A sum of squares for spinless fermions on a hexagon

The c are fermion operators, and n = c†c. There are N particles. Enclose the lowest eigenvalue E₀ of
  (a) H = −n₁n₂ − n₁n₆ − n₂n₃ − n₃n₄ − n₄n₅ − n₅n₆ − (2c†₁c₂ + 2c†₁c₆ + 2c†₂c₃ + 2c†₃c₄ + 2c†₄c₅ + 2c†₅c₆ + h.c.); N = 4
  (b) H = 2n₁n₂ + 2n₁n₆ + 2n₂n₃ + 2n₃n₄ + 2n₄n₅ + 2n₅n₆ − (c†₁c₂ + c†₁c₆ + c†₂c₃ + c†₃c₄ + c†₄c₅ + c†₅c₆ + h.c.); N = 3

Bounds are rounded outwards (lower ones down, upper ones up). Unless stated otherwise, percentages come from the rounded numbers as printed.

(a) The aim is to write the energy as a constant plus squares A†A, whose means cannot be negative. H is unchanged by complex conjugation and the site permutations (1 2 3 4 5 6) and (1 3)(4 6). Average the ground state over the group that these generate, and write ≃ between operators that then have equal means. Then H ≃ −24c†₁c₂ − 6n₁n₂. Take
  A₁ = c₁ − c₂ + c₃ − c₄ + c₅ − c₆
    A₁†A₁ = n₁ + n₂ + n₃ + n₄ + n₅ + n₆ − (c†₁c₂ − c†₁c₃ + c†₁c₄ − c†₁c₅ + c†₁c₆ + c†₂c₃ − c†₂c₄ + c†₂c₅ − c†₂c₆ + c†₃c₄ − c†₃c₅ + c†₃c₆ + c†₄c₅ − c†₄c₆ + c†₅c₆ + h.c.) ≃ 6n₁ − 12c†₁c₂ + 12c†₁c₃ − 6c†₁c₄
  A₂ = n₅c†₆ + n₆c†₅
    A₂†A₂ = n₅ + n₆ − 2n₅n₆ − (c†₅c₆ + h.c.) ≃ 2n₁ − 2c†₁c₂ − 2n₁n₂
  A₃ = 8c†₁ + c†₂ − 2c†₃ + 6c†₅ + 10c†₆
    A₃†A₃ = 205 − 64n₁ − n₂ − 4n₃ − 36n₅ − 100n₆ − (8c†₁c₂ − 16c†₁c₃ + 48c†₁c₅ + 80c†₁c₆ − 2c†₂c₃ + 6c†₂c₅ + 10c†₂c₆ − 12c†₃c₅ − 20c†₃c₆ + 60c†₅c₆ + h.c.) ≃ 205 − 205n₁ − 292c†₁c₂ − 60c†₁c₃ + 28c†₁c₄
  (Σn − 4) ≃ −4 + 6n₁, whose mean is 0
Let W = 5A₁†A₁ + 60A₂†A₂ + A₃†A₃ + 9(Σn − 4), and compare it with the energy term by term:
operator | coefficient in W | in 20H
c†₁c₂ | 5·(−12) + 60·(−2) − 292 = −472 | −480
n₁n₂ | 60·(−2) = −120 | −120
n₁ | 5·6 + 60·2 − 205 + 9·6 = −1 | 0
c†₁c₃ | 5·12 − 60 = 0 | 0
c†₁c₄ | 5·(−6) + 28 = −2 | 0
1 | 205 + 9·(−4) = 169 | 0
So 20H ≃ W − 169 + n₁ − 8c†₁c₂ + 2c†₁c₄. As ⟨W⟩ ≥ 0 and products of n's have means in [0, 1] and the other terms in [−½, ½], E₀ ≥ (−169 − 4 − 1)/20 = −87/10 = −8.7.

For an upper bound, fill the orthogonal orbitals (0, 1, 0, −1, 0, 0), (1, 1, 1, 1, 1, 1), (1, 0, 0, 0, −1, 0) and (1, −1, −2, −1, 1, 2). Then γᵢⱼ = ⟨c†ᵢcⱼ⟩ is the sum of vᵢvⱼ/|v|² over the orbitals v, so γ₁₁ = γ₂₂ = γ₄₄ = γ₅₅ = 3/4, γ₃₃ = γ₆₆ = 1/2, γ₁₂ = γ₄₅ = 1/12, γ₁₆ = γ₂₃ = γ₃₄ = γ₅₆ = 1/3. By Wick's theorem, ⟨nᵢnⱼ⟩ = γᵢᵢγⱼⱼ − γᵢⱼ², so ⟨n₁n₂⟩ = ⟨n₄n₅⟩ = 5/9, ⟨n₁n₆⟩ = ⟨n₂n₃⟩ = ⟨n₃n₄⟩ = ⟨n₅n₆⟩ = 19/72. This gives −8·(1/12) − 16·(1/3) = −6 from the hopping and −2·(5/9) − 4·(19/72) = −13/6 from the interaction. So ⟨H⟩ = −49/6 ≤ −8.1666.

Hence −8.7 ≤ E₀ ≤ −8.1666, a gap of 8.9% of the energy that the trial state gains by hopping (6). Numerically (uncertified) E₀ ≈ −8.1897, so the lower bound has 96% of the slack. Of the unrounded lower bound's slack in the ground state, in shares rounded to add up, the squares in turn hold 1%, 57%, 6%, and the leftover terms 36%.

(b) Average as before. Then H ≃ −12c†₁c₂ + 12n₁n₂. Take
  A₁ = 2n₄ − 4c†₁c₂ − 2c†₂c₃ + 2c†₅c₄ − c†₆c₅ + 6n₁n₆ − 2n₃n₄
    A₁†A₁ = 16n₂ + 4n₃ + 8n₄ + n₅ − 16n₁n₂ + 36n₁n₆ − 4n₂n₃ − 4n₃n₄ − 4n₄n₅ − n₅n₆ + 24n₁n₄n₆ − 24n₁n₃n₄n₆ − (6n₁c†₅c₆ + 8n₄c†₁c₂ + 4n₄c†₂c₃ + 2n₄c†₅c₆ + 24n₆c†₁c₂ + 8c†₁c†₄c₅c₂ − 4c†₁c†₅c₆c₂ + 4c†₂c†₄c₅c₃ − 2c†₂c†₅c₆c₃ + 12n₁n₆c†₂c₃ − 12n₁n₆c†₄c₅ − 8n₃n₄c†₁c₂ − 2n₃n₄c†₅c₆ + h.c.) ≃ 29n₁ + 7n₁n₂ − 72n₁c†₂c₃ − 16n₄c†₁c₂ − 12c†₁c†₄c₅c₂ + 24n₁n₂n₄ + 20n₁n₂c†₃c₄ − 24n₁n₂n₄n₅
  A₂ = 3n₃ − 6n₅ − 2n₆ + 2c†₄c₃ + 6c†₅c₄ − 5n₅n₆
    A₂†A₂ = 13n₃ + 36n₄ + 36n₅ + 4n₆ − 4n₃n₄ − 36n₃n₅ − 12n₃n₆ − 36n₄n₅ + 129n₅n₆ − 30n₃n₅n₆ − (36c†₄c₅ − 18n₃c†₄c₅ + 12n₅c†₃c₄ + 4n₆c†₃c₄ + 42n₆c†₄c₅ + 10n₅n₆c†₃c₄ + h.c.) ≃ 89n₁ − 72c†₁c₂ + 89n₁n₂ − 36n₁n₃ − 12n₁n₄ − 72n₁c†₂c₃ − 8n₄c†₁c₂ − 30n₁n₂n₄ − 20n₁n₂c†₃c₄
  A₃ = c†₁c†₄ − 6c†₁c†₆ − 3c†₂c†₆ − c†₃c†₆ (a Q condition, as squares of pairs c†c† are called)
    A₃†A₃ = 47 − 37n₁ − 9n₂ − n₃ − n₄ − 46n₆ + n₁n₄ + 36n₁n₆ + 9n₂n₆ + n₃n₆ − (18c†₁c₂ + 6c†₁c₃ + 3c†₂c₃ − 6c†₄c₆ + 6n₁c†₄c₆ − 18n₆c†₁c₂ − 6n₆c†₁c₃ − 3n₆c†₂c₃ + 3c†₁c†₄c₆c₂ + c†₁c†₄c₆c₃ + h.c.) ≃ 47 − 94n₁ − 42c†₁c₂ + 36n₁n₂ + 9n₁n₃ + 2n₁n₄ + 36n₁c†₂c₃ + 6n₄c†₁c₂ + 2c†₁c†₄c₅c₂
  (Σn − 3) ≃ −3 + 6n₁, whose mean is 0
Let W = A₁†A₁ + A₂†A₂ + 4A₃†A₃ + 43(Σn − 3):
operator | in W | in 20H
c†₁c₂ | −72 + 4·(−42) = −240 | −240
n₁n₂ | 7 + 89 + 4·36 = 240 | 240
n₁ | 29 + 89 + 4·(−94) + 43·6 = 0 | 0
n₄c†₁c₂ | −16 − 8 + 4·6 = 0 | 0
n₁c†₂c₃ | −72 − 72 + 4·36 = 0 | 0
n₁n₂n₄ | 24 − 30 = −6 | 0
c†₁c†₄c₅c₂ | −12 + 4·2 = −4 | 0
n₁n₂c†₃c₄ | 20 − 20 = 0 | 0
n₁n₂n₄n₅ | −24 | 0
n₁n₃ | −36 + 4·9 = 0 | 0
n₁n₄ | −12 + 4·2 = −4 | 0
1 | 4·47 + 43·(−3) = 59 | 0
So 20H ≃ W − 59 + 4n₁n₄ + 4c†₁c†₄c₅c₂ + 6n₁n₂n₄ + 24n₁n₂n₄n₅. Thus E₀ ≥ (−59 − 2)/20 = −3.05.

For an upper bound, fill the orthogonal orbitals (−2, −1, 1, 2, 1, −1), (1, 1, 1, 1, 1, 1) and (0, 1, 1, 0, −1, −1). Then γ₁₁ = γ₂₂ = γ₃₃ = γ₄₄ = γ₅₅ = γ₆₆ = 1/2, γ₁₂ = γ₁₆ = γ₂₃ = γ₃₄ = γ₄₅ = γ₅₆ = 1/3. By Wick's theorem, ⟨n₁n₂⟩ = ⟨n₁n₆⟩ = ⟨n₂n₃⟩ = ⟨n₃n₄⟩ = ⟨n₄n₅⟩ = ⟨n₅n₆⟩ = 5/36. This gives −12·(1/3) = −4 from the hopping and 12·(5/36) = 5/3 from the interaction. So ⟨H⟩ = −7/3 ≤ −2.3333.

Hence −3.05 ≤ E₀ ≤ −2.3333, a gap of 18% of the energy that the trial state gains by hopping (4). Numerically E₀ ≈ −2.6056, so the lower bound has 62% of the slack. The squares hold 19%, 33%, 11%, and the leftover terms 37%.